Raising a lower bound a few operators at a time: 6 electrons in 5 orbitals of the triplet [CH2]S[NH] with its C–S bond stretched to 2.25 Å

The triplet CH₃NS (SMILES [CH2]S[NH]), with its C–S bond stretched from 1.73 to 2.25 Å. Its heavy atoms lie in the xy plane. Bond lengths in Å: S–N 1.60. We keep 6 electrons in 5 delocalized ROHF/cc-pVDZ orbitals of the triplet, named by their main parts, and freeze the other 26. Filled in the mean field: 1 = s(S) + σ(C–S), 2 = s(S) − σ(C–S). Half filled: 3 = p(C), 4 = πz*(S–N). Empty: 5 = σ*(C–S).

Let a_p and b_p remove an up and a down electron from orbital p, and E_pq = a_p†a_q + b_p†b_q. Then H = Σ h_pq E_pq + ½ Σ (pq|rs) (E_pq E_rs − δ_qr E_ps) is defined by these rounded integrals, with h_pq = h_qp and (pq|rs) = (qp|rs) = (rs|pq). Any others are set to zero. That can drop small repulsion integrals, apart from their mean field, which we add to h. With that and the rounding, this H is only a model of the active space. Energies are in millihartree.
h11 = −2591, h22 = −2201, h33 = −1745, h44 = −1676, h55 = −1931, h12 = 49, h13 = 3, h15 = 128, h23 = 3, h25 = −30, h35 = −5
(11|11) = 525, (11|22) = 412, (11|33) = 252, (11|44) = 292, (11|55) = 393, (22|22) = 422, (22|33) = 340, (22|44) = 261, (22|55) = 416, (33|33) = 543, (33|44) = 182, (33|55) = 391, (44|44) = 558, (44|55) = 269, (55|55) = 451
(12|12) = 95, (13|13) = 4, (14|14) = 22, (15|15) = 57, (23|23) = 21, (24|24) = 4, (25|25) = 120, (35|35) = 21, (45|45) = 5
(11|12) = 31, (11|15) = −58, (11|23) = 9, (11|25) = 69, (11|35) = 2, (22|12) = −19, (22|13) = 2, (22|15) = −4, (22|23) = −3, (22|25) = −11, (22|35) = 4, (33|12) = −80, (33|13) = −7, (33|15) = 26, (33|23) = −9, (33|25) = −130, (44|12) = 16, (44|13) = 7, (44|15) = −22, (44|23) = −4, (44|25) = 47, (44|35) = −3, (55|12) = −50, (55|15) = −11, (55|23) = −3, (55|25) = −46
(12|13) = 5, (12|15) = 23, (12|23) = 8, (12|25) = 64, (12|35) = 3, (13|23) = −8, (13|25) = 6, (13|35) = 8, (14|24) = 5, (14|45) = −5, (15|25) = −31, (23|25) = 6, (23|35) = −18, (25|35) = 2

E₀ is the lowest energy of this finite-basis H for 6 electrons with total spin 1. ⟨H⟩ is linear in the moments γ_pq = ⟨E_pq⟩ and Γ(pq|rs) = ⟨E_pq E_rs⟩ − δ_qr γ_ps, the spin-free one- and two-electron reduced density matrices (RDMs). As H is real, we can take the state to be real, with γ_pq = γ_qp and Γ(pq|rs) = Γ(rs|pq) = Γ(qp|sr). Minimizing ⟨H⟩ over all values of the moments that meet a chosen set of necessary conditions is a semidefinite program, and gives a lower bound (the variational 2-RDM method, or bootstrap).

Our operators are the excitations E_pq, the triplet excitations M_pq = √6 b_p†a_q, the singlet pairs S_pq = b_q a_p + b_p a_q, the triplet pairs T_pq = √6 a_q a_p, the hole pairs S† and T†, and c_p = √2 a_p and c†. The square roots only clear fractions. Averaging a state over all directions of its spin leaves γ and Γ unchanged, so we always do so, for trial states too. Then γ and Γ determine the averages of our operators' products. Normal ordering gives
⟨M_pq†M_rs⟩ = 3δ_pr γ_qs − Γ(qp|rs) − 2Γ(qs|rp)
⟨S_pq†S_rs⟩ = Γ(pr|qs) + Γ(ps|qr)
⟨T_pq†T_rs⟩ = Γ(pr|qs) − Γ(ps|qr)
For holes, add 2δ_pq w_rs + 2δ_rs w_pq − δ_ps w_rq − δ_rq w_ps to each Γ(pq|rs), where w = δ − γ.

The N-representability conditions that we impose are:
- Sum rules, two for the number of electrons and one for the total spin: Σ γ_pp = 6, Σ_r Γ(pq|rr) = 5γ_pq and Σ Γ(pq|qp) = −10.
- Box bounds: 0 ≤ γ_pp ≤ 2, 0 ≤ Γ(pp|qq) ≤ 4, and any other γ is within ±1 and Γ within ±2.
- ⟨A†A⟩ ≥ 0 for each single operator A above.
- The square O†O has ⟨O†O⟩ ≥ 0 for every real combination O of the operators in a chosen basis, so that their moment matrix ⟨A†B⟩ is positive semidefinite. It has a block for each type of operator, and the constant 1 counts as type E. Complete blocks give the P (S, T), Q (S†, T†) and G (E, M) conditions.

This H is small enough to diagonalize, so we do that first. To make a trial state, we take the main kets of the exact lowest state, and optimize and round their amplitudes. This trial state, which we don't normalize, gives an upper bound. In its kets, pq creates the singlet pair a_p†b_q† + a_q†b_p†, pp creates a_p†b_p†, and a lone p creates a_p†.
ψ = 100|11 22 3 4⟩ − 17|11 55 3 4⟩ − 8|11 23 4 5⟩ − 4|12 55 3 4⟩ + 3|11 25 3 4⟩ − 3|22 55 3 4⟩ + 2|22 35 1 4⟩
Its energy is U ≈ −8206.457, and its correlation energy, counted from its first ket, is 27. The orbitals hold 1.99, 1.93, 1.00, 1.00 and 0.07 electrons, each rounded separately. By the gap we mean U minus the lower bound, and by a gain or loss a rise or fall of the lower bound. We also solve with complete blocks beforehand, and use that bound and E₀ to judge our progress and decide when to stop.

We start with these operators in the basis:
Complete blocks: E
The bound is then −8240.3.

At each step we look for single operators or small groups that would rule out the current minimizer, and shortlist them, mainly by cheap estimates that use ψ. We try each candidate by solving again, and keep the one that raises the bound most per operator. Those that we show or work through are picked afterwards: the winner, and a sample that favours large gains and violations. Choices are made before rounding, and ties or very near ties are broken arbitrarily. Gains, losses and computed bounds follow from the rounded gaps, so a very small gain or loss shows as zero. Moments, matrix entries, weights and other diagnostics are each rounded from unrounded values, so they can disagree in the last digits, or show as zero when small. Numbers are computed in floating point unless they are called proved. Proved bounds are rounded outwards, and the windows between them come from the printed numbers, as do percentages. By the minimizer we mean the optimal moments, taken near their analytic centre if they aren't unique.

The dual solution is a certificate: it writes ⟨H⟩ as the bound plus nonnegative terms, such as weighted squares. A term's slack is its value in ψ, so the slacks add up to the gap and show where the bound, or ψ, falls short. In a tight certificate, an operator's square can therefore have a large weight only if the operator nearly annihilates ψ. A certificate's split into squares isn't unique, so squares that we quote in different places can come from different splits. If a square averages to −v at the minimizer, forcing it up to zero should raise the bound by about kv²/2, where k is its stiffness. A new operator often gains more than that, since it allows other squares too. One extra solve gives the stiffness of every square: 1/k = gᵀ(∇²Φ)⁻¹g, where g is the gradient of that average with respect to the independent moments, and Φ = −μ Σ log det is the interior-point solver's barrier, summed over the blocks and scalar inequalities, at the central path's point with μ = gap/200.

Step 1. The gap is 33.8. We try 22 candidates, and show 8.
(a) The minimizer has Γ(25|25) = −0.65 (−0.33 in ψ; coefficient 120 in ⟨H⟩, counting every term with this moment), Γ(22|22) = 1.78 (1.92 in ψ), γ22 = 1.89, γ55 = 0.13 and Γ(55|55) = 0.00. For O = S22† + 0.3 S55†,
⟨O†O⟩ = [4 − 4γ22 + 2Γ(22|22)] + 0.09[4 − 4γ55 + 2Γ(55|55)] + 1.2Γ(25|25) = 0.00 + 0.31 − 0.78 = −0.47, against 0.065 in ψ.
Adding S22† and S55† would give the enlarged matrix the lowest eigenvalue −0.43, whose eigenvector's square has stiffness 120, which suggests a gain of 11. They gain 11.4.
(b) The minimizer has Γ(22|55) = 0.14 (0.02 in ψ) and Γ(25|52) = 0.10. For O = M25 − 0.3 M52,
⟨O†O⟩ = [3γ55 − 2Γ(22|55) − Γ(25|52)] + 0.09[3γ22 − 2Γ(22|55) − Γ(25|52)] + 1.8Γ(25|25) = 0.01 + 0.48 − 1.17 = −0.68, against 0.13 in ψ.
Adding M25 and M52 would give eigenvalue −0.64 and stiffness 47, so we expect 10. They gain 12.5.
Gains from other candidates: M14 and M41 → 1.0; M23, M35 and M53 → 0.8; S22 and S55 → 9.3; S22† and S33† → 1.8; S22†, S33† and S55† → 13.7; S33† and S55† → 0.8.
We keep M25 and M52. To see why M25 and M52 go together, note that M25|11 55 3 4⟩ = −M52|11 22 3 4⟩. These kets have amplitudes −17 and 100 in ψ, so they cancel in M25 − 0.17 M52. Its square averages to 0.028 in ψ, against 0.19 for M25 alone. The new certificate has M52 in the square of M25 − 0.22 M52, with weight 27, and its cross terms with M52 supply 36 of the coefficient 120 of Γ(25|25) in ⟨H⟩.

Step 2. The gap is 21.31. We try 23 candidates, and show 7.
Slack in each block or other part of the certificate, leaving out any that rounds to zero: single operators 1.7, E 18.4, M 1.2.
Terms with most slack, taking at most one from each block: the square of E23 − 0.93 E35 − 0.42 E13 + 0.39 E32 + … with weight 26 has 5; the square of M25 − 0.22 M52 with weight 27 has 1.2.
The off-diagonal moments that lower the minimizer's energy most, relative to ψ, are Γ(25|25) = −0.42 (−0.33 in ψ; coefficient 120 in ⟨H⟩), Γ(15|15) = −0.23 (−0.06 in ψ; coefficient 57 in ⟨H⟩), Γ(23|23) = −0.23 (0.00 in ψ; coefficient 21 in ⟨H⟩) and Γ(35|35) = −0.22 (0.00 in ψ; coefficient 21 in ⟨H⟩).
The minimizer has Γ(55|55) = 0.111 (0.06 in ψ), Γ(25|25) = −0.419 (−0.33 in ψ; coefficient 120 in ⟨H⟩), Γ(25|55) = 0.021 (0.002 in ψ; coefficient −92 in ⟨H⟩), γ22 = 1.90, γ25 = −0.006, γ55 = 0.116, Γ(22|55) = 0.038 and Γ(25|52) = −0.008. For O = M25 + 0.9 M55 − 0.2 M52,
⟨O†O⟩ = [3γ55 − 2Γ(22|55) − Γ(25|52)] + 0.81[3γ55 − 3Γ(55|55)] + 0.04[3γ22 − 2Γ(22|55) − Γ(25|52)] − 5.4Γ(25|55) + 1.2Γ(25|25) − 0.36[3γ25 − 3Γ(25|55)] = 0.280 + 0.012 + 0.225 − 0.113 − 0.503 + 0.029 = −0.070, against 0.066 in ψ.
Adding M55 would give eigenvalue −0.037 and stiffness 120, so we expect 0.08. It gains 0.20.
Other candidates:
add | lowest eigenvector of the enlarged matrix | eigenvalue −v | eigenvector's square in ψ | k | kv²/2 | gain
M13 | 0.8 M25 + 0.6 M13 − 0.2 M52 | −0.036 | 0.032 | 140 | 0.09 | 0.18
M33 | M25 − 0.2 M52 + 0.08 M33 | −0.020 | 0.026 | 1500 | 0.30 | 0.42
S22, S33, S55 | 0.7 S33 + 0.7 S55 + 0.2 S22 | −0.52 | 0.041 | 18 | 2.4 | 2.22
S11†, S22†, S33†, S55† | 0.7 S33† + 0.6 S22† + 0.3 S11† + 0.2 S55† | −0.64 | 0.040 | 16 | 3.3 | 6.51
S11†, S44† | 0.7 S11† + 0.7 S44† | −0.35 | 0.002 | 66 | 4.0 | 2.36
S22†, S33† | 0.8 S33† + 0.6 S22† | −0.38 | 0.046 | 18 | 1.3 | 1.52
We keep S11†, S22†, S33† and S55†. Note that S22†|11 55 3 4⟩ = S55†|11 22 3 4⟩. These kets have amplitudes −17 and 100 in ψ, so they cancel in S22† + 0.17 S55†. Its square averages to 0 in ψ, against 0.11 for S22† alone. The new certificate has S55† in the square of S11† + 0.41 S22† + 0.23 S33† + 0.16 S55†, with weight 43, and its cross terms with S55† supply 28 of the coefficient 57 of Γ(15|15) in ⟨H⟩.

Step 3. The gap is 14.80. We try 27 candidates, and show 8.
(a) The minimizer has Γ(13|23) = 0.09 (0.00 in ψ; coefficient −16 in ⟨H⟩). For A = S12† and B = S33†,
⟨A†A⟩ = 2 − γ11 − γ22 + Γ(11|22) + Γ(12|21) = 0
⟨A†B⟩ = 2Γ(13|23) = 0.18, ⟨B†B⟩ = 4 − 4γ33 + 2Γ(33|33) = 0.01
So O = A − B has ⟨O†O⟩ = −0.35, against 0.006 in ψ.
Adding S12† would give eigenvalue −0.20 and stiffness 34, so we expect 0.68. It gains 1.36.
(b) The minimizer has Γ(14|14) = −0.15 (0.00 in ψ; coefficient 22 in ⟨H⟩), γ11 = 1.99, γ44 = 1.00, Γ(11|11) = 1.98 and Γ(44|44) = 0.00. For O = S11† + S44†,
⟨O†O⟩ = [4 − 4γ11 + 2Γ(11|11)] + [4 − 4γ44 + 2Γ(44|44)] + 4Γ(14|14) = 0.00 + 0.00 − 0.60 = −0.60, against 0.003 in ψ.
Adding S44† would give eigenvalue −0.37 and stiffness 30, so we expect 2.1. It gains 2.36.
(c) The minimizer has Γ(25|25) = −0.391 (−0.33 in ψ; coefficient 120 in ⟨H⟩), Γ(22|55) = 0.034 (0.021 in ψ), Γ(23|35) = 0.23 (0.14 in ψ; coefficient −36 in ⟨H⟩), γ22 = 1.91, γ33 = 1.00, γ55 = 0.103, Γ(25|33) = 0.00, Γ(25|52) = −0.001 and Γ(33|33) = 0.01. For O = M25 − 0.2 M52 + 0.1 M33,
⟨O†O⟩ = [3γ55 − 2Γ(22|55) − Γ(25|52)] + 0.04[3γ22 − 2Γ(22|55) − Γ(25|52)] + 0.01[3γ33 − 3Γ(33|33)] + 1.2Γ(25|25) − 0.16[2Γ(23|35) + Γ(25|33)] = 0.242 + 0.227 + 0.030 − 0.469 − 0.074 = −0.044, against 0.020 in ψ.
Adding M33 would give eigenvalue −0.042 and stiffness 1300, so we expect 1.1. It gains 0.91.
Gains from other candidates: M13 → 0.08; M14 and M41 → 0.80; M22 → 0.24; S11 and S44 → 0.58; S25† → 1.41.
We keep S44†, which puts a singlet pair into πz*(S–N). The new certificate has S44† in the square of S44† + 0.26 S11† + 0.17 S33† + 0.04 S55† + …, with weight 20, and its cross terms with S44† supply 21 of the coefficient 22 of Γ(14|14) in ⟨H⟩.

Step 4. The gap is 12.44. We try 27 candidates, and show 7.
Slack by part: single operators 1.5, E 9.5, M 0.8, S† 0.6.
Terms with most slack: the square of E35 − 0.99 E23 + 0.55 E13 + 0.36 E53 + … with weight 24 has 3.0; the square of M25 − 0.21 M52 with weight 23 has 0.8; the square of T25† with weight 37 has 0.7.
(a) The minimizer has Γ(14|24) = −0.089 (0.00 in ψ; coefficient 10 in ⟨H⟩), γ11 = 1.99, γ22 = 1.91, γ44 = 1.000, Γ(11|22) = 3.80, Γ(12|21) = −1.90 and Γ(44|44) = 0.00. For O = S12† + S44†,
⟨O†O⟩ = [2 − γ11 − γ22 + Γ(11|22) + Γ(12|21)] + [4 − 4γ44 + 2Γ(44|44)] + 4Γ(14|24) = 0.00 + 0.00 − 0.36 = −0.36, against 0.006 in ψ.
Adding S12† would give eigenvalue −0.25 and stiffness 38, so we expect 1.2. It gains 1.47.
(b) The minimizer has Γ(35|35) = −0.09 (0.00 in ψ; coefficient 21 in ⟨H⟩), Γ(22|22) = 1.91, Γ(23|23) = 0.02, Γ(25|25) = −0.39, Γ(33|33) = 0.00 and Γ(55|55) = 0.07. For O = S33 + S55 + 0.2 S22,
⟨O†O⟩ = 2Γ(33|33) + 2Γ(55|55) + 0.08Γ(22|22) + 4Γ(35|35) + 0.8Γ(23|23) + 0.8Γ(25|25) = 0.00 + 0.14 + 0.15 − 0.36 + 0.02 − 0.31 = −0.36, against 0.019 in ψ.
Adding S22, S33 and S55 would give eigenvalue −0.16 and stiffness 30, so we expect 0.38. They gain 0.39.
Gains from other candidates: M15 → 0.45; M15 and M33 → 1.60; M33 → 1.08; S23† → 0.04; S25† → 1.24.
We keep S12†, which puts a singlet pair into s(S) + σ(C–S) and s(S) − σ(C–S). Note that S12†|12 55 3 4⟩ = −S55†|11 22 3 4⟩. These kets have amplitudes −4 and 100 in ψ, so they cancel in S12† − 0.04 S55†. Its square averages to 0 in ψ, against 0.0061 for S12† alone. The new certificate has S12† in the square of S12† + 0.12 S11† + 0.03 S22† − 0.03 S55† + 0.03 S44† + …, with weight 82, and its cross terms with S12† supply all of the coefficient 10 of Γ(14|24) in ⟨H⟩.

Step 5. The gap is 10.97. We try 26 candidates, and show 7.
Off the diagonal, the energy is lowered most by Γ(25|25) = −0.39 (−0.33 in ψ; coefficient 120 in ⟨H⟩), Γ(25|33) = 0.001 (−0.017 in ψ; coefficient −260 in ⟨H⟩), Γ(23|35) = 0.25 (0.14 in ψ; coefficient −36 in ⟨H⟩) and Γ(15|15) = −0.12 (−0.06 in ψ; coefficient 57 in ⟨H⟩).
The minimizer has Γ(11|22) = 3.81 (3.86 in ψ) and Γ(13|22) = −0.06 (0.00 in ψ; coefficient 4 in ⟨H⟩). For A = S12†, B = S11† and C = S23†,
⟨A†A⟩ = 2 − γ11 − γ22 + Γ(11|22) + Γ(12|21) = 0.008
⟨A†B⟩ = −2γ12 + 2Γ(11|12) = −0.011, ⟨B†B⟩ = 4 − 4γ11 + 2Γ(11|11) = 0.015
⟨A†C⟩ = −γ13 + Γ(12|23) + Γ(13|22) = −0.022, ⟨B†C⟩ = 2Γ(12|13) = −0.017, ⟨C†C⟩ = 2 − γ22 − γ33 + Γ(22|33) + Γ(23|32) = 0.07
So O = A + 0.7B + 0.4C has ⟨O†O⟩ = −0.016, against 0.0087 in ψ.
Adding S23† would give eigenvalue −0.014 and stiffness 170, so we expect 0.02. It gains 0.09.
Other candidates:
add | eigenvector | −v | in ψ | k | kv²/2 | gain
M33 | M25 − 0.2 M52 + 0.1 M33 | −0.050 | 0.025 | 1300 | 1.6 | 1.19
M51 | M25 − 0.2 M52 + 0.04 M51 | −0.011 | 0.026 | 4200 | 0.25 | 0.24
M55 | 0.9 M25 + 0.4 M55 − 0.2 M52 | −0.0091 | 0.036 | 420 | 0.02 | 0.05
S22, S33, S55 | 0.7 S55 + 0.7 S33 + 0.1 S22 | −0.14 | 0.009 | 28 | 0.27 | 0.27
S15† | 0.5 S11† − 0.5 S15† + 0.5 S33† − 0.3 S12† + … | −0.011 | 0.0065 | 2300 | 0.14 | 0.56
S25† | 0.6 S25† + 0.5 S11† + 0.4 S12† + 0.3 S22† + … | −0.044 | 0.0053 | 960 | 0.93 | 1.43
We keep S25†, which puts a singlet pair into s(S) − σ(C–S) and σ*(C–S). Since S25† puts an electron into the nearly full s(S) − σ(C–S), it nearly annihilates ψ, and its square averages to only 0.0004 there. The new certificate has S25† in the square of S11† + 0.72 S12† + 0.49 S25† + 0.47 S22† + 0.12 S55† + …, with weight 43, and its cross terms with S25† supply −50 of the coefficient −60 of γ25 in ⟨H⟩.

Step 6. The gap is 9.54. We try 25 candidates, and show 8.
(a) The minimizer has Γ(25|25) = −0.385 (−0.33 in ψ; coefficient 120 in ⟨H⟩), Γ(23|35) = 0.24 (0.14 in ψ; coefficient −36 in ⟨H⟩), γ22 = 1.92, γ33 = 1.00, γ55 = 0.087, Γ(22|55) = 0.013, Γ(25|33) = −0.01, Γ(25|52) = 0.002 and Γ(33|33) = 0.01. For O = M25 − 0.2 M52 + 0.1 M33,
⟨O†O⟩ = [3γ55 − 2Γ(22|55) − Γ(25|52)] + 0.04[3γ22 − 2Γ(22|55) − Γ(25|52)] + 0.01[3γ33 − 3Γ(33|33)] + 1.2Γ(25|25) − 0.16[2Γ(23|35) + Γ(25|33)] = 0.233 + 0.229 + 0.030 − 0.462 − 0.075 = −0.045, against 0.020 in ψ.
Adding M33 would give eigenvalue −0.045 and stiffness 1600, so we expect 1.6. It gains 1.23.
(b) The minimizer has γ55 = 0.087 (0.073 in ψ) and Γ(11|22) = 3.824 (3.856 in ψ). For A = T12† and B = T25†,
⟨A†A⟩ = 6 − 3γ11 − 3γ22 + Γ(11|22) − Γ(12|21) = 0
⟨A†B⟩ = 3γ15 + Γ(12|25) − Γ(15|22) = −0.022, ⟨B†B⟩ = 6 − 3γ22 − 3γ55 + Γ(22|55) − Γ(25|52) = 0
So O = A + B has ⟨O†O⟩ = −0.044, against 0.018 in ψ.
Adding T12† and T25† would give eigenvalue −0.022 and stiffness 1100, so we expect 0.27. They gain 0.35.
Gains from other candidates: M15, M33 and M51 → 2.51; M32 → 0.06; M51 → 0.31; S22, S33 and S55 → 0.28; S13† → 0.26; S35† → 0.15.
We keep M33, which flips the spin in p(C).

Step 7. The gap is 8.31. We try 24 candidates, and show 7.
Slack by part: single operators 1.6, E 5.4, M 0.6, S† 0.7.
Terms with most slack: the square of E35 − 0.95 E23 + 0.79 E13 + 0.43 + … with weight 20 has 2.0; the square of T25† with weight 44 has 0.8; the square of S11† + 0.48 S33† + 0.34 S22† + 0.28 S25† + … with weight 42 has 0.7.
add | eigenvector | −v | in ψ | k | kv²/2 | gain
M13 | 0.9 M25 + 0.5 M13 − 0.2 M52 + 0.08 M33 | −0.0076 | 0.013 | 410 | 0.01 | 0.03
M15, M44, M51 | 0.8 M15 − 0.5 M25 + 0.1 M52 − 0.1 M33 + … | −0.076 | 0.032 | 300 | 0.87 | 1.93
M15, M51 | 0.8 M15 − 0.5 M25 + 0.1 M52 − 0.09 M33 + … | −0.053 | 0.011 | 410 | 0.58 | 1.28
M35 | M25 − 0.2 M52 − 0.2 M35 + 0.1 M33 | −0.0032 | 0.019 | 300 | <0.01 | 0.00
M51 | M25 − 0.2 M52 + 0.1 M33 + 0.04 M51 | −0.012 | 0.0077 | 7200 | 0.52 | 0.43
S22, S33, S55 | 0.7 S33 + 0.7 S55 + 0.1 S22 | −0.15 | 0.007 | 36 | 0.41 | 0.48
S13† | 0.7 S13† + 0.6 S25† + 0.4 S22† − 0.09 S11† + … | −0.041 | 0.0015 | 340 | 0.29 | 0.45
We keep M15, M44 and M51. The new certificate has M51 in the square of M15 − 0.49 M25 + 0.12 M52 − 0.06 M51 + …, with weight 50, and its cross terms with M51 supply 19 of the coefficient 57 of Γ(15|15) in ⟨H⟩.

Step 8. The gap is 6.38. We try 22 candidates, and show 7.
Off the diagonal, the energy is lowered most by Γ(25|25) = −0.36 (−0.33 in ψ; coefficient 120 in ⟨H⟩), Γ(23|35) = 0.21 (0.14 in ψ; coefficient −36 in ⟨H⟩) and Γ(25|33) = −0.007 (−0.017 in ψ; coefficient −260 in ⟨H⟩).
add | eigenvector | −v | in ψ | k | kv²/2 | gain
M13 | 0.7 M13 + 0.7 M25 − 0.1 M52 + 0.04 M33 + … | −0.036 | 0.0094 | 230 | 0.15 | 0.20
M32 | 0.7 M25 + 0.7 M15 − 0.1 M52 − 0.09 M32 + … | −0.025 | 0.030 | 860 | 0.27 | 0.60
M35 | 0.8 M15 − 0.4 M35 + 0.4 M25 − 0.04 M52 + … | −0.031 | 0.020 | 79 | 0.04 | 0.08
S33, S55 | 0.8 S33 + 0.6 S55 | −0.13 | 0.039 | 40 | 0.34 | 0.41
S13† | 0.7 S13† + 0.7 S25† + 0.3 S22† − 0.1 S11† + … | −0.031 | 0.0013 | 370 | 0.18 | 0.28
S15† | 0.7 S15† − 0.5 S33† + 0.4 S12† + 0.1 S44† + … | −0.011 | 0.0021 | 820 | 0.05 | 0.52
T13†, T23†, T25† | 0.7 T13† + 0.6 T25† + 0.3 T23† | −0.049 | 0.010 | 430 | 0.52 | 0.60
We keep M32, which moves an electron from s(S) − σ(C–S) to p(C) and flips its spin. The new certificate has M32 in the square of M15 + 0.53 M25 − 0.06 M52 − 0.03 M32 + …, with weight 57, and its cross terms with M32 supply 6.9 of the coefficient 12 of Γ(13|25) in ⟨H⟩.

Step 9. The gap is 5.78. We try 22 candidates, and show 10.
Slack by part: single operators 1.2, E 3.3, M 0.8, S† 0.5.
Terms with most slack: the square of E35 − 0.96 E23 + 0.5 E13 + 0.89 + … with weight 17 has 1.5; the square of T25† with weight 38 has 0.7; the square of S33† + 0.54 S11† + 0.41 S44† + 0.4 S22† + … with weight 23 has 0.5.
(a) The minimizer has Γ(35|35) = −0.10 (0.00 in ψ; coefficient 21 in ⟨H⟩), Γ(22|22) = 1.91, Γ(23|23) = 0.02, Γ(25|25) = −0.36, Γ(33|33) = 0.00 and Γ(55|55) = 0.09. For O = S33 + 0.9 S55 + 0.2 S22,
⟨O†O⟩ = 2Γ(33|33) + 1.62Γ(55|55) + 0.08Γ(22|22) + 3.6Γ(35|35) + 0.8Γ(23|23) + 0.72Γ(25|25) = 0.00 + 0.15 + 0.15 − 0.36 + 0.02 − 0.26 = −0.30, against 0.021 in ψ.
Adding S22, S33 and S55 would give eigenvalue −0.17 and stiffness 38, so we expect 0.55. They gain 0.50.
(b) The minimizer has Γ(13|53) = 0.007 (0.000 in ψ; coefficient 16 in ⟨H⟩) and γ55 = 0.092 (0.073 in ψ). For A = S15† and B = S33†,
⟨A†A⟩ = 2 − γ11 − γ55 + Γ(11|55) + Γ(15|51) = 0
⟨A†B⟩ = 2Γ(13|53) = 0.015, ⟨B†B⟩ = 4 − 4γ33 + 2Γ(33|33) = 0.011
So O = A − 0.7B has ⟨O†O⟩ = −0.016, against 0.0004 in ψ.
Adding S15† would give eigenvalue −0.019 and stiffness 510, so we expect 0.09. It gains 0.55.
(c) The minimizer has Γ(55|55) = 0.092 (0.063 in ψ) and Γ(15|55) = −0.010 (0.000 in ψ; coefficient −22 in ⟨H⟩). For A = M55 and B = M15,
⟨A†A⟩ = 3γ55 − 3Γ(55|55) = 0
⟨A†B⟩ = −3Γ(15|55) = 0.030, ⟨B†B⟩ = 3γ55 − 2Γ(11|55) − Γ(15|51) = 0.024
So O = A − 0.7B has ⟨O†O⟩ = −0.030, against 0.037 in ψ.
Adding M55 would give eigenvalue −0.036 and stiffness 300, so we expect 0.19. It gains 0.38.
Gains from other candidates: M11 → 0.36; M13 and M22 → 0.49; M22 → 0.30; M23 → 0.19; S33 and S55 → 0.36; T13† and T23† → 0.24; T13†, T23† and T25† → 0.47.
We keep S15†, which puts a singlet pair into s(S) + σ(C–S) and σ*(C–S). Since S15† puts an electron into the nearly full s(S) + σ(C–S), it nearly annihilates ψ, and its square averages to only 0.0004 there. The new certificate has S15† in the square of S15† + 0.49 S12† + 0.22 S25† + 0.12 S22† + …, with weight 102, and its cross terms with S15† supply 101 of the coefficient 138 of Γ(11|25) in ⟨H⟩.

Step 10. The gap is 5.23. We try 22 candidates, and show 6.
add | eigenvector | −v | in ψ | k | kv²/2 | gain
M13 | 0.7 M13 + 0.7 M25 − 0.2 M15 − 0.1 M52 + … | −0.027 | 0.0078 | 320 | 0.12 | 0.13
M22 | 0.7 M22 − 0.6 M15 + 0.3 M25 − 0.09 M52 + … | −0.020 | 0.024 | 770 | 0.15 | 0.57
M55 | 0.7 M55 − 0.6 M15 − 0.3 M25 − 0.03 M44 + … | −0.048 | 0.020 | 360 | 0.41 | 0.59
S22, S33, S55 | 0.7 S33 + 0.7 S55 + 0.1 S22 | −0.19 | 0.007 | 37 | 0.67 | 0.65
S13† | 0.7 S13† + 0.6 S25† − 0.3 S11† − 0.2 S44† + … | −0.024 | 0.0014 | 450 | 0.13 | 0.29
T12†, T23†, T25† | 0.7 T12† + 0.6 T25† + 0.4 T23† | −0.055 | 0.021 | 180 | 0.27 | 0.60
We keep M55, which flips the spin in σ*(C–S).

Step 11. The gap is 4.64. We try 22 candidates, and show 7.
(a) The minimizer has Γ(35|35) = −0.12 (0.00 in ψ; coefficient 21 in ⟨H⟩), Γ(33|33) = 0.01 and Γ(55|55) = 0.08. For O = S33 + 0.7 S55,
⟨O†O⟩ = 2Γ(33|33) + 0.98Γ(55|55) + 2.8Γ(35|35) = 0.02 + 0.08 − 0.34 = −0.24, against 0.062 in ψ.
Adding S33 and S55 would give eigenvalue −0.16 and stiffness 33, so we expect 0.42. They gain 0.51.
(b) The minimizer has Γ(22|22) = 1.92, Γ(23|23) = 0.02 and Γ(25|25) = −0.36. For O = S33 + 0.9 S55 + 0.2 S22,
⟨O†O⟩ = 2Γ(33|33) + 1.62Γ(55|55) + 0.08Γ(22|22) + 3.6Γ(35|35) + 0.8Γ(23|23) + 0.72Γ(25|25) = 0.02 + 0.13 + 0.15 − 0.43 + 0.02 − 0.26 = −0.37, against 0.021 in ψ.
Adding S22, S33 and S55 would give eigenvalue −0.20 and stiffness 33, so we expect 0.66. They gain 0.65.
Gains from other candidates: M13 → 0.12; M13 and M22 → 0.53; S13† → 0.28; T12† and T13† → 0.08; T13† and T23† → 0.21.
We keep S13†, which puts a singlet pair into s(S) + σ(C–S) and p(C).

Step 12. The gap is 4.36. We try 22 candidates.
Off the diagonal, the energy is lowered most by Γ(25|25) = −0.358 (−0.326 in ψ; coefficient 120 in ⟨H⟩), Γ(35|35) = −0.11 (0.00 in ψ; coefficient 21 in ⟨H⟩), Γ(25|33) = −0.009 (−0.017 in ψ; coefficient −260 in ⟨H⟩) and Γ(15|15) = −0.077 (−0.057 in ψ; coefficient 57 in ⟨H⟩).
As a check, we then solve for each operator not yet in block M, with these gains: M11 → 0.07; M12 → 0.02; M13 → 0.06; M14 → 0.00; M21 → 0.01; M22 → 0.11; M23 → 0.07; M24 → 0.00; M31 → 0.02; M34 → 0.00; M35 → 0.06; M41 → 0.00; M42 → 0.00; M43 → 0.00; M45 → 0.00; M53 → 0.11; M54 → 0.00.
And for each not yet in block S†: S14† → 0.00; S23† → 0.36; S24† → 0.00; S34† → 0.00; S35† → 0.08; S45† → 0.00.
The best of these is also the best of our candidates. We keep S23†, which puts a singlet pair into s(S) − σ(C–S) and p(C). The new certificate has S23† in the square of S11† + 0.64 S25† + 0.58 S33† + 0.25 S23† + …, with weight 12, and its cross terms with S23† supply 3.8 of the coefficient 12 of Γ(23|52) in ⟨H⟩.

Step 13. The gap is 4.00. We try 22 candidates, and show 9.
Slack by part: single operators 0.68, E 2.06, M 0.70, S† 0.56.
Terms with most slack: the square of E35 − E23 − 0.36 E11 + 0.7 + … with weight 19 has 1.5; the square of S33† + 0.64 S11† + 0.49 S44† + 0.45 S25† + … with weight 19 has 0.5.
(a) The minimizer has Γ(55|55) = 0.083 (0.063 in ψ). For A = M55, B = M53 and C = M44,
⟨A†A⟩ = 3γ55 − 3Γ(55|55) = 0.0034
⟨A†B⟩ = 3γ35 − 3Γ(35|55) = 0.110, ⟨B†B⟩ = 3γ33 − 2Γ(33|55) − Γ(35|53) = 2.86
⟨A†C⟩ = −Γ(44|55) − 2Γ(45|54) = 0.069, ⟨B†C⟩ = −2Γ(34|45) − Γ(35|44) = 0.03, ⟨C†C⟩ = 3γ44 − 3Γ(44|44) = 2.99
So O = A − 0.04B − 0.02C has ⟨O†O⟩ = −0.0023, against 0.036 in ψ.
Adding M53 would give eigenvalue −0.0066 and stiffness 370, so we expect 0.01. It gains 0.06.
(b) The minimizer has Γ(35|35) = −0.11 (0.00 in ψ; coefficient 21 in ⟨H⟩), Γ(33|33) = 0.01 and Γ(55|55) = 0.08. For O = S33 + 0.7 S55,
⟨O†O⟩ = 2Γ(33|33) + 0.98Γ(55|55) + 2.8Γ(35|35) = 0.02 + 0.08 − 0.31 = −0.21, against 0.062 in ψ.
Adding S33 and S55 would give eigenvalue −0.14 and stiffness 32, so we expect 0.31. They gain 0.40.
(c) The minimizer has Γ(13|31) = −0.987 (−0.997 in ψ; coefficient 4 in ⟨H⟩) and Γ(13|32) = −0.004 (−0.010 in ψ; coefficient −16 in ⟨H⟩). For A = T13† and B = T23†,
⟨A†A⟩ = 6 − 3γ11 − 3γ33 + Γ(11|33) − Γ(13|31) = 0
⟨A†B⟩ = −3γ12 + Γ(12|33) − Γ(13|32) = −0.036, ⟨B†B⟩ = 6 − 3γ22 − 3γ33 + Γ(22|33) − Γ(23|32) = 0.10
So O = A + 0.3B has ⟨O†O⟩ = −0.013, against 0.0016 in ψ.
Adding T13† and T23† would give eigenvalue −0.011 and stiffness 2100, so we expect 0.13. They gain 0.07.
Gains from other candidates: M13 → 0.14; M35 → 0.15; S22, S33 and S55 → 0.52; S33, S44 and S55 → 0.55; S35† → 0.14; T12†, T15† and T23† → 0.24.
We keep S33 and S55.

With 20 operators added, the bound is −8210.06 and the gap is 3.60. We stop here to keep the program small.

To judge what completing one block would gain, we can add up kv²/2 over the negative eigenvectors that it would have at the last minimizer:
block | lowest eigenvalue | Σ kv²/2 | gain
M | −0.045 | 0.58 | 0.78
S | −0.14 | 0.39 | 0.48
S† | −0.026 | 0.18 | 0.18
T | −0.0022 | <0.01 | 0.00
T† | −0.022 | 0.18 | 0.47
Completing every block, which gives all of P, Q and G, would leave a gap of 2.403. Adding the T1 and T2 conditions as well, ⟨O†O + OO†⟩ ≥ 0 for every cubic O, would leave 0.280.

To see which of the first 12 choices still matter, we take each out of the final basis in turn:
operators | gain when added | loss if removed now
M25, M52 | 12.5 | 4.85
S11†, S22†, S33†, S55† | 6.51 | 10.75
S44† | 2.36 | 3.79
S12† | 1.47 | 2.75
S25† | 1.43 | 2.14
M33 | 1.23 | 3.62
M15, M44, M51 | 1.93 | 3.24
M32 | 0.60 | 0.55
S15† | 0.55 | 1.00
M55 | 0.59 | 0.63
S13† | 0.28 | 0.23
S23† | 0.36 | 0.34

The sum-of-squares certificate for the conditions that we chose, rounded to rational numbers and verified in exact arithmetic, proves E₀ ≥ −8210.06. These are some of its main squares:
weight | operator | slack
281 | E33 + 0.77 E55 + 0.69 E22 − 3.4 + … | 0.20
126 | M15 + 0.11 M25 − 0.08 M55 − 0.03 M51 + … | 0.26
98 | E15 − 0.61 E11 − 0.53 E22 + 2.3 + … | 0.08
70 | M25 − 0.18 M52 + 0.1 M33 − 0.05 M55 + … | 0.45
49 | S11† + 0.34 S22† + 0.27 S12† + 0.11 S44† + … | 0.08
36 | E55 + 0.86 E22 + 0.69 E11 − 3.09 + … | 0.04
The sum E22 + E55 counts the electrons in s(S) − σ(C–S) and σ*(C–S) together, and that number fluctuates much less than its parts: its variance is 0.0073 in ψ, against 0.13 for E55 alone.

With the trial state, we have proved −8210.06 ≤ E₀ ≤ −8206.45, a window of 3.61, or 13% of ψ's correlation energy. Our earlier diagonalization gave E₀ ≈ −8206.72, so the lower bound is off by 3.34 and the upper by 0.27.